Diffusion coefficient of Metropolis Kawasaki dynamics of a lattice gas with nearest-neighbour repulsion

Each site of an infinite chain is empty (0) or holds a particle (1). Strings of adjacent sites change at these rates:
0100 ⇌ 0010: 1 both ways
0101 ⇌ 0011: 1/3 forward, 1 back
1100 ⇌ 1010: 1 forward, 1/3 back
1101 ⇌ 1011: 1 both ways
The equilibrium is a Markov chain along the line, in which 1 follows 0 with probability 1/2 and 0 follows 1 with probability 3/4. Particles are conserved, so there is no gap: if nothing else is conserved, hydrodynamics predicts that a wave of small wave number k relaxes at the rate Dk². Bound the Green–Kubo coefficient D.

Bounds are rounded outwards (lower ones down, upper ones up). Percentages come from the printed bounds, and the one after “at least” is rounded down.

The density is 2/5, and the particle number's variance per site is χ = (6/25)(3/4)/(5/4) = 18/125. By the Varadhan–Spohn formula, Dχ is the infimum of ΣPc(d + δG)². The sum is over the forward moves, of probability P, rate c and particle displacement d, and δG is the change in any weighted count G of local patterns. G = 0 gives Dχ ≤ (9/80) + (9/80)(1/3) + (3/80) + (3/80) = 9/40, so D ≤ 25/16.

Upper bounds. Let N count a pattern, with * for any site. Scaling one count optimally removes b²/A, where b = ΣPc·d·δG and A = ΣPc·δG². For G = N(1*11) − N(11*1), the flux Pc splits by (d, δG) as (1, −1): 21/512, (1, 0): 21/160, (1, 1): 117/2560, (1, 2): 9/1280. The distinct gains from a pattern of up to 4 sites that contains no 0, alone or less its mirror image:
G | b | A | D ≤
N(1*11) | 3/320 | 597/10240 | 1.553
N(1*11) − N(11*1) | 3/160 | 147/1280 | 1.542

Lower bounds. Take other reversible rates a, of either sign, on the same moves, such that forward minus backward rates in a window equal h(window less its last site) − h(window less its first). Then ΣPa·δG = 0 for every G, and Cauchy–Schwarz gives Dχ ≥ (ΣPad)²/Σ(Pa²/c).
With each rule padded to 4 sites, take a = 9 for 0100→0010, 4 for 0101→0011, 12 for 1100→1010, 7 for 1101→1011. Then h = 9[*1*] + 3[*11] + 5[1*1] + 3[11*] − 8[111], where brackets test a pattern. So Dχ ≥ (87/40)²/(87/4), and D ≥ 145/96.
With each rule padded to 6 sites, take a = 32 for 001000→000100, 29 for 001001→000101, 29 for 101000→100100, 26 for 101001→100101, 12 for 001010→000110, 14 for 001011→000111, 11 for 101010→100110, 13 for 101011→100111, 36 for 011000→010100, 33 for 011001→010101, 42 for 111000→110100, 39 for 111001→110101, 21 for 011010→010110, 27 for 011011→010111, 27 for 111010→110110, 33 for 111011→110111. Then h = 32[**1**] − 3[**1*1] + 4[**11*] + 9[**111] + 3[*1**1] + 17[*1*1*] − 5[*1*11] + 4[*11**] − 15[*111*] − 4[*1111] + 3[1**1*] − 3[1*1**] + 2[1*1*1] − 2[1*111] − 5[11*1*] − 4[11*11] + 9[111**] − 2[111*1] − 4[1111*] + 6[11111]. So Dχ ≥ (549/80)²/(2151/10), and D ≥ 1.520.

Optimizing over all patterns, or all such rates, within a window:
sites | independent choices of a | D ≥ | D ≤ | seconds
2 | – | – | 1.563 | <0.01
3 | – | – | 1.563 | <0.01
4 | 2 | 1.510 | 1.5413 | <0.01
5 | – | – | 1.5402 | 0.01
6 | 4 | 1.520 | 1.5392 | 0.1
7 | – | – | 1.5390 | 0.2
8 | 10 | 1.5364 | 1.5389 | 0.9
10 | 32 | 1.5377 | – | 2

So 1.5377 ≤ D ≤ 1.5389, a width of 0.078% of the upper bound. The uncorrelated estimate G = 0 is too high by at least 1.5%.